Ising model on the lattice of A15 chains, with J₁, J₂, J₃, J₄, J₄′ and J₅′

The infinite lattice of A15 chains has sites (0,2,−1), (2,−1,0), (2,1,0), (0,2,1), (−1,0,2), (1,0,2), repeated with periods (4,0,0), (0,4,0) and (0,0,4), with metric R² = x² + y² + z². Each site has a spin σ = ±1, and H = Σ J σᵢσⱼ, counting each pair once, with couplings labelled by symmetry class.

class | R² | example | pairs per site
1 | 4 | (2,−1,0) to (2,1,0) | 1
2 | 6 | (2,1,0) to (0,2,1) | 4
3 | 14 | (−2,1,0) to (1,0,2) | 8
4 | 16 | (−2,1,0) to (2,1,0), no site at its midpoint | 2
4′ | 16 | (2,−3,0) to (2,1,0), a site at its midpoint | 1
5′ | 20 | (−2,1,0) to (2,3,0) | 2

Bound the ground-state energy per site, E₀, for (J₁, J₂, J₃, J₄, J₄′, J₅′) = (−8, 3, 1, −2, 5, 4), (−12, −5, 3, −2, 1, 1), (20, 2, 10, −9, 7, 6) and (10, 2, −9, −8, 11, 10).

With spatial averages C = ⟨σᵢσⱼ⟩, the energy per site is E = J₁C₁ + 4J₂C₂ + 8J₃C₃ + 2J₄C₄ + J₄′C₄′ + 2J₅′C₅′. An inequality that holds in every state of a small cluster can be averaged over all the cluster's symmetry images. That makes it a linear constraint on these moments in any configuration, periodic or not. Below, a, b, c, … are the values on a cluster's sites, in order, and brackets give the classes of their pairs. Each step adds a constraint that the last optimum violates, and minimizes E again. The steps were picked from a wider search, with the final certificate known.

For (−8, 3, 1, −2, 5, 4), E = −8C₁ + 12C₂ + 8C₃ − 4C₄ + 5C₄′ + 8C₅′. Term by term, E ≥ −45 at the moments (C₁, C₂, C₃, C₄, C₄′, C₅′) = (1, −1, −1, 1, −1, −1).
On the triangle a (−2,1,0), b (2,3,0), c (0,2,1) [ac, bc in class 2; ab in 5′], ⟨(a+b+c)²⟩ = 3 + 4C₂ + 2C₅′ ≥ 1, as the sum is odd, so L₁ = 1 + 2C₂ + C₅′ ≥ 0. It was −2 at the last optimum; now linear programming gives E ≥ −33 at (1, 0, −1, 1, −1, −1).
On the straight row a (2,−1,0), b (2,1,0), c (2,3,0) [ab, bc in 1; ac in 4′], (a−b+c)² ≥ 1 gives L₂ = 1 − 2C₁ + C₄′ ≥ 0. It was −2; now E ≥ −25 at (0, 0, −1, 1, −1, −1).
On (0,2,−1), (−2,−1,0), (1,0,2) [all pairs in class 3], (a+b+c)² ≥ 1 gives L₃ = 1 + 3C₃ ≥ 0. It was −2; now E ≥ −59/3 at (0, 0, −1/3, 1, −1, −1).
On (−2,1,0), (2,1,0), (2,3,0) [bc in 1; ab in 4; ac in 5′], (a−b+c)² ≥ 1 gives L₄ = 1 − C₁ − C₄ + C₅′ ≥ 0. It was −1; now E ≥ −53/3 at (0, −1/2, −1/3, 1, −1, 0).
On (2,−1,0), (2,3,0), (0,2,1) [bc in 2; ac in 3; ab in 4′], (a+b+c)² ≥ 1 gives L₅ = 1 + C₂ + C₃ + C₄′ ≥ 0. It was −5/6; now E ≥ −139/9 at (5/9, −7/9, −1/3, 1, 1/9, 5/9).
On (2,1,0), (0,2,1), (1,0,2) [all pairs in class 2], (a+b+c)² ≥ 1 gives L₆ = 1 + 3C₂ ≥ 0. It was −4/3; now E ≥ −15 at (1/3, −1/3, −1/3, 1/3, −1/3, −1/3).
On a (3,0,−2), b (0,2,−1), c (2,1,0), d (4,2,1), e (1,0,2) [ac, bc, cd, ce in 2; ab, ad, be, de in 3; ae, bd in 5′], ⟨(a+b+c+d+e)²⟩ = 5 + 8C₂ + 8C₃ + 4C₅′ ≥ 1, so L₇ = 1 + 2C₂ + 2C₃ + C₅′ ≥ 0. It was −2/3; now E ≥ −40/3 at (1/6, −1/3, 0, 1/2, −2/3, −1/3).
On a (3,0,−2), b (0,2,−1), c (2,−1,0), d (2,1,0), e (2,3,0), f (4,2,1), g (1,0,2) [cd, de in 1; ac, ad, bd, be, cg, df, dg, ef in 2; ab, ae, af, bc, bg, cf, eg, fg in 3; ce in 4′; ag, bf in 5′], ⟨(a+b+2c+d+2e+f+g)²⟩ = 13 + 8C₁ + 24C₂ + 24C₃ + 8C₄′ + 4C₅′ ≥ 1, so L₈ = 3 + 2C₁ + 6C₂ + 6C₃ + 2C₄′ + C₅′ ≥ 0. It was −1/3; now E ≥ −13 at (2/9, −1/3, 0, 4/9, −5/9, −1/3).
The certificate is E + 13 = 2L₁ + 3L₂ + 4L₄ + L₇ + L₈, in which no term is negative. From above, a search of periodic cells suggests σ = −1 only at (−1,0,−2), (0,−2,−1), (−2,3,0), (2,3,0), (2,5,0), (0,2,1), (4,2,1), (1,0,2), (3,0,2), (1,4,2), (0,2,3), (2,1,4), with periods (4,4,4), (4,−4,4), (−4,4,4) (24-site cell). Per cell 12 of 24, 48 of 96, 96 of 192, 24 of 48, 24 of 24 and 48 of 48 pairs are antiparallel, and the moments are (0, 0, 0, 0, −1, −1), so E₀ = −13.
Relative to the ordering energy (a uniformly random configuration’s energy minus this one’s), 13, the gap went 246%, 154%, 92%, 51%, 36%, 19%, 15%, 2.6%, 0, and dropping one constraint reopens it to 10% (L₁), 31% (L₂), 31% (L₄), 5.1% (L₇) or 2.6% (L₈). The simpler choice of σ = −1 only at (1,0,−2), (3,0,−2), (2,−1,0), (2,1,0), (1,0,2), (3,0,2), with periods (4,0,0), (0,4,4), (0,4,−4) (12-site cell) has moments (2/3, −1/3, −1/3, 2/3, 1/3, 1/3), so the certificate's nonzero terms are L₁ = 2/3 and L₈ = 4/3, and it lies 2·(2/3) + 4/3 = 8/3 above the lower bound.

For (−12, −5, 3, −2, 1, 1), E = −12C₁ − 20C₂ + 24C₃ − 4C₄ + C₄′ + 2C₅′. With L₁ to L₈, E ≥ −41 at (1, 1, −1/3, 1, 1, 1).
On (2,−1,0), (2,1,0), (0,2,1) [ab in 1; bc in 2; ac in 3], (a−b+c)² ≥ 1 gives L₉ = 1 − C₁ − C₂ + C₃ ≥ 0. It was −4/3; now E ≥ −89/3 at (−1/3, 1, −1/3, 1, −1, −1/3).
On (−2,1,0), (2,1,0), (1,0,2) [bc in 2; ac in 3; ab in 4], (a−b+c)² ≥ 1 gives L₁₀ = 1 − C₂ + C₃ − C₄ ≥ 0. It was −4/3; now E ≥ −77/3 at (−1/3, 1, −1/3, −1/3, −1, −1).
On (−2,1,0), (0,2,1), (1,0,2) [ab, bc in 2; ac in 3], (a−b+c)² ≥ 1 gives L₁₁ = 1 − 2C₂ + C₃ ≥ 0. It was −4/3; now E ≥ −21 at (1/3, 1/3, −1/3, 1/3, −1/3, −1/3).
On the sites of L₇, ⟨(a+b−c+d+e)²⟩ = 5 − 8C₂ + 8C₃ + 4C₅′ ≥ 1, so L₁₂ = 1 − 2C₂ + 2C₃ + C₅′ ≥ 0. It was −2/3; now E ≥ −59/3 at (1/3, 1/3, −1/3, 1/3, −1/3, 1/3).
On a (1,0,−2), b (3,0,−2), c (0,2,−1), d (2,−1,0), e (2,1,0), f (2,3,0), g (0,2,1), k (4,2,1), l (1,0,2), add these lines, whose means follow the arrows:
  −(ab + cg) − 3(de + ef) → −8C₁
  bd + fk − 2(ac + gl) − 3(be + ce + ek + el) → −14C₂
  2(bc + cl + kl) + af + ag + bf + bk + cd + dg + dk + fl → 14C₃
  −(al + gk) → −2C₄
  df → C₄′
  bl + ck → 2C₅′
Over 2⁹ states the least sum is −11, so L₁₃ = 11 − 8C₁ − 14C₂ + 14C₃ − 2C₄ + C₄′ + 2C₅′ ≥ 0. It was −4/3; now E ≥ −55/3 at (3/5, 1/15, −1/3, 3/5, 1/5, 1/5).
The certificate is E + 55/3 = (4/3)L₃ + 4L₉ + 2L₁₀ + L₁₃. Take σ = −1 only where y + z ≡ 1, 3 mod 8 (12-site cell). Per cell 4 of 12, 16 of 48, 64 of 96, 8 of 24, 8 of 12 and 0 of 24 pairs are antiparallel, and the moments are (1/3, 1/3, −1/3, 1/3, −1/3, 1), so E₀ = −55/3.
Relative to the ordering energy, 55/3, the gap went 124%, 62%, 40%, 15%, 7.3%, 0, and dropping one constraint reopens it to 15% (L₃), 7.3% (L₉), 7.3% (L₁₀) or 7.3% (L₁₃). The simpler choice of σ = +1 only where x ≡ 1 mod 2 (6-site cell) has moments (1, −1/3, −1/3, 1, 1, 1), so the certificate's nonzero term is L₁₃ = 4, and it lies 4 above the lower bound.

For (20, 2, 10, −9, 7, 6), E = 20C₁ + 8C₂ + 80C₃ − 18C₄ + 7C₄′ + 12C₅′. With L₁ to L₁₃, E ≥ −58 at (−1, 0, −1/3, 2/3, 2/3, −1/3).
On the sites of L₂, (a+b+c)² ≥ 1 gives L₁₄ = 1 + 2C₁ + C₄′ ≥ 0. It was −1/3; now E ≥ −56 at (−1, −1/6, −1/3, 5/6, 1, 0).
On (2,−1,0), (2,1,0), (−1,0,2) [ab in 1; ac, bc in 3], (a+b+c)² ≥ 1 gives L₁₅ = 1 + C₁ + 2C₃ ≥ 0. It was −2/3; now E ≥ −99/2 at (−1/2, 0, −1/4, 3/4, 0, −1/2).
On a (3,0,−2), b (0,2,−1), c (2,−1,0), d (4,2,1), e (1,0,2) [ac, ce in 2; ab, ad, bc, be, cd, de in 3; ae, bd in 5′], ⟨(a+b+c+d+e)²⟩ = 5 + 4C₂ + 12C₃ + 4C₅′ ≥ 1, so L₁₆ = 1 + C₂ + 3C₃ + C₅′ ≥ 0. It was −1/4; now E ≥ −143/3 at (−2/3, −1/6, −1/6, 1, 1/3, −1/3).
On the sites of L₈, ⟨(a+b+c+d+e+f+g)²⟩ = 7 + 4C₁ + 16C₂ + 16C₃ + 2C₄′ + 4C₅′ ≥ 1, so L₁₇ = 3 + 2C₁ + 8C₂ + 8C₃ + C₄′ + 2C₅′ ≥ 0. It was −4/3; now E ≥ −415/9 at (−1/3, 1/9, −1/3, 5/9, −1/3, −1/9).
On a (−1,0,−2), b (1,0,−2), c (0,−2,−1), d (0,2,−1), e (−2,−1,0), f (2,−1,0), g (−2,1,0), k (2,1,0), l (0,−2,1), m (0,2,1), o (−1,0,2), p (1,0,2), add:
  ab + cl + dm + eg + fk + op → 6C₁
  af + ak + al + am + be + bg + bl + bm + cg + ck + co + cp + de + df + do + dp + em + ep + fm + fo + gl + gp + kl + ko → 24C₃
  −(ao + bp + cd + ef + gk + lm) → −6C₄
Over 2¹² states the least sum is −12, so L₁₈ = 2 + C₁ + 4C₃ − C₄ ≥ 0. It was −2/9; now E ≥ −223/5 at (−1/5, 1/10, −3/10, 3/5, −3/5, −1/5).
On a (−2,−1,0), b (2,−1,0), c (−2,1,0), d (2,1,0), e (−2,3,0), f (2,3,0), g (−2,5,0), k (2,5,0), l (−3,0,2), m (−1,0,2), o (1,0,2), p (3,0,2), r (−3,4,2), s (−1,4,2), t (1,4,2), u (3,4,2), add:
  2(ac + bd + ce + df + eg + fk + lm + mo + op + rs + st + tu) → 24C₁
  −2(cm + do + es + ft) → −8C₂
  5(co + cs + dm + dt + em + et + fo + fs) + 2(ao + bm + cr + du + el + fp + gt + ks) → 56C₃
  −2(ab + cd + ef + gk + lr + ms + ot + pu) → −16C₄
  2(ae + bf + cg + dk + lo + mp + rt + su) → 16C₄′
  4(cf + de + mt + os) → 16C₅′
Over 2¹⁶ states the least sum is −40, so L₁₉ = 5 + 3C₁ − C₂ + 7C₃ − 2C₄ + 2C₄′ + 2C₅′ ≥ 0. It was −3/5; now E ≥ −43 at (−1, 0, 0, 1, 1, −1).
The certificate is E + 43 = 4L₁₀ + (2/3)L₁₂ + (8/3)L₁₆ + (5/3)L₁₇ + (26/3)L₁₈ + (8/3)L₁₉. Take σ = −1 only where x + y − z ≡ 3 mod 4 (6-site cell). Per cell 6 of 6, 12 of 24, 24 of 48, 0 of 12, 0 of 6 and 12 of 12 pairs are antiparallel, which matches the optimum, so E₀ = −43.
Relative to the ordering energy, 43, the gap went 35%, 30%, 15%, 11%, 7.2%, 3.7%, 0, and dropping one constraint reopens it to 1.1% (L₁₀), 0.69% (L₁₆), 3.0% (L₁₇), 5.0% (L₁₈) or 3.7% (L₁₉). Dropping just L₁₂ costs nothing. As C₄ = 1 − 3L₁₀ − (7/3)L₁₂ + (11/3)L₁₆ − (4/3)L₁₇ + (2/3)L₁₈ + (2/3)L₁₉, and C₄ ≤ 1 always, any configuration within ε of E₀ has 1 − (7/2)ε ≤ C₄ ≤ 1.

For (10, 2, −9, −8, 11, 10), E = 10C₁ + 8C₂ − 72C₃ − 16C₄ + 11C₄′ + 20C₅′. With L₁ to L₁₉, E ≥ −107 at (−1, 0, 1, 1, 1, −1).
On (−2,1,0), (2,3,0), (1,0,2) [ac, bc in 3; ab in 5′], (a+b−c)² ≥ 1 gives L₂₀ = 1 − 2C₃ + C₅′ ≥ 0. It was −2; now E ≥ −245/3 at (0, −1/3, 1, 1, −1, 1).
On the sites of L₁₅, (a+b−c)² ≥ 1 gives L₂₁ = 1 + C₁ − 2C₃ ≥ 0. It was −1; now E ≥ −197/3 at (0, −1/3, 1/2, 1, −1, 0).
On the sites of L₁₀, (b+c−a)² ≥ 1 gives L₂₂ = 1 + C₂ − C₃ − C₄ ≥ 0. It was −5/6; now E ≥ −59 at (0, 1/2, 1/2, 1, −1, 0).
On the sites of L₅, (a+b−c)² ≥ 1 gives L₂₃ = 1 − C₂ − C₃ + C₄′ ≥ 0. It was −1; now E ≥ −51 at (−1/3, 1/3, 1/3, 1, −1/3, −1/3).
On a (1,0,−2), b (2,−1,0), c (2,1,0), d (2,3,0), e (3,0,2) [bc, cd in 1; ab, ac, be, ce in 2; ad, de in 3; bd in 4′; ae in 5′], ⟨(b+c+d−a−e)²⟩ = 5 + 4C₁ − 8C₂ − 4C₃ + 2C₄′ + 2C₅′ ≥ 1, so L₂₄ = 2 + 2C₁ − 4C₂ − 2C₃ + C₄′ + C₅′ ≥ 0. It was −4/3, but (−1/5, 0, 2/5, 3/5, −3/5, −1/5) still reaches −51.
On the sites of L₁₆, ⟨(a−b+c−d+e)²⟩ = 5 + 4C₂ − 12C₃ + 4C₅′ ≥ 1, so L₂₅ = 1 + C₂ − 3C₃ + C₅′ ≥ 0. It was −2/5; now E ≥ −137/3 at (−1/7, 1/21, 5/21, 17/21, −5/7, −1/3).
On a cluster of 19 sites, optimized weights (not listed), checked on all 2¹⁹ states, give L₂₆ = 47 + 13C₁ + 4C₂ − 88C₃ − 19C₄ + 16C₄′ + 27C₅′ ≥ 0. It was −80/7; now E ≥ −39 at (1, 1, 1, 1, 1, 1).
The certificate is E + 39 = (1/3)L₂ + 2L₂₁ + (10/3)L₂₂ + 2L₂₅ + (2/3)L₂₆. Take σ = +1 everywhere. Per cell 0 of 6, 0 of 24, 0 of 48, 0 of 12, 0 of 6 and 0 of 12 pairs are antiparallel, which matches the optimum, so E₀ = −39.
Relative to the ordering energy, 39, the gap went 174%, 109%, 68%, 51%, 31%, 31%, 17%, 0, and dropping one constraint reopens it to 3.3% (L₂₁), 7.3% (L₂₂), 5.5% (L₂₅) or 17% (L₂₆). Dropping just L₂ costs nothing.

The searches whose results were kept took 2 s.